Dicke model of 20 + 50 qubits

Qubits with Pauli matrices X, Y, Z form groups of N = 20 and 50, and Σₛ sums over group s. They couple to an untruncated mode through q = a + a† and yₛ = ΣₛXᵢ/√Nₛ. In units of a's quantum,
H = a†a + 0.25Σ₁Zᵢ + 0.75Σ₂Zᵢ + 0.3qy₁ + 0.5qy₂.
Enclose the ground energy E over all spin sectors, and ⟨q²⟩.

Bounds are rounded outwards (lower ones down, upper ones up), and product states' energies are rounded up. Gaps come from the printed numbers.

With |A|² = A†A, a†a = |a − a†|²/4 + q²/4 − 1/2, so the commuting coordinates x = (q, y₁, y₂) have the potential xᵀKx/4, with K = [1, 0.6, 1; 0.6, 0, 0; 1, 0, 0]. The qubits' splittings are Δ = 0.5, 1.5. If each group were an oscillator (Holstein–Primakoff), the squared frequencies would be the eigenvalues of diag(1, 0.5, 1.5)(K + diag(0, 0.5, 1.5)), so z³ − 3.5z² + 1.3825z + 0.2175 = 0 and z ≈ −0.120, 0.602, 3.02. A negative root means that ⟨X⟩ = 0 is unstable at large N, so there is no estimate. A product state with ⟨X⟩ = 0.825, 0.456, and each mode in its best Gaussian state, gives E ≤ −43.593. Ritz's method on 7936 permutation-symmetric states about it gives E ≤ −43.709, a gain of C ≈ 0.116.

From below, subtract |A|²/4 for one operator A on each mode and each qubit, as if the ground state were a Gaussian in x.
For a: A = (a − a†) + 0.821q + 0.767y₁ + 0.497y₂. Its commutator leaves (0.821 − 1)/2 = −0.0895.
For a qubit of group 1: A = −icY + 0.941(X − y₁/√20) + (0.249q + 0.464y₁ − 0.09y₂)/√20. Its own X has the weight 0.941 + (0.464 − 0.941)/20 = 0.91715, so c = 0.5/0.91715 ≈ 0.54517 makes the commutator supply 0.25Z. In the sum over the group, Σ(X − y/√N)² = N − y² and its cross terms cancel, so the group costs 20(c² + 0.941²)/4 ≤ 5.914.
For a qubit of group 2: A = −icY + 1.3(X − y₂/√50) + (0.513q − 0.284y₁ + 1.197y₂)/√50. Its own X has the weight 1.3 + (1.197 − 1.3)/50 = 1.29794, so c = 1.5/1.29794 ≈ 1.15568, and the cost is 50(c² + 1.3²)/4 ≤ 37.82.
Let W's rows be the linear forms in x that end each A. What is left of K is
K + diag(0, 0.941², 1.3²) − WᵀW = [0.000789, 0.000449, 0.000312; 0.000449, 0.00124, 0.000509; 0.000312, 0.000509, 0.002082].
That is positive semidefinite, with the nonzero pivots 7.9e-4, 9.8e-4, 0.0018, so E ≥ −0.0895 − 5.914 − 37.82 = −43.8235.

With more digits, and with parts of W left out:
restriction | lower bound | gap/C | time
no x in the mode's A (adiabatic) | −44.094 | 3.3 | 10 ms
W diagonal | −44.891 | 10 | 9 ms
no q in the qubits' A | −43.970 | 2.3 | 9 ms
no y in the mode's A | −44.085 | 3.2 | 9 ms
no restriction | −43.812 | 0.89 | 9 ms

Re-optimized squares give H + 0.01q² ≥ −43.539 and H − 0.01q² ≥ −44.143. Subtracting E ≤ −43.709 and dividing shows 17 ≤ ⟨q²⟩ ≤ 43.4 in the ground state, where a's vacuum has 1.

With one thing changed, and C taken afresh in each row:
change | product state's ⟨X⟩ | its energy | oscillator estimate | E | gap/C
mode–qubit couplings × 0.25 | 0, 0 | −42.5000000 | −42.5102660 | [−42.5102634, −42.5102620] | 1.4e-4
× 0.5 | 0, 0 | −42.500000 | −42.544993 | [−42.544916, −42.544891] | 5.6e-4
× 0.75 | 0, 0 | −42.50000 | −42.62854 | [−42.62713, −42.62651] | 0.0049
× 1.5 | 0.983, 0.883 | −62.889 | unstable | [−63.032, −62.922] | 3.3
× 2 | 0.995, 0.963 | −100.462 | unstable | [−100.558, −100.474] | 7.0
each N × 4 | 0.825, 0.456 | −174.372 | unstable | [−174.590, −174.487] | 0.90
each N × 20 | 0.825, 0.456 | −871.863 | unstable | [−872.080, −871.977] | 0.90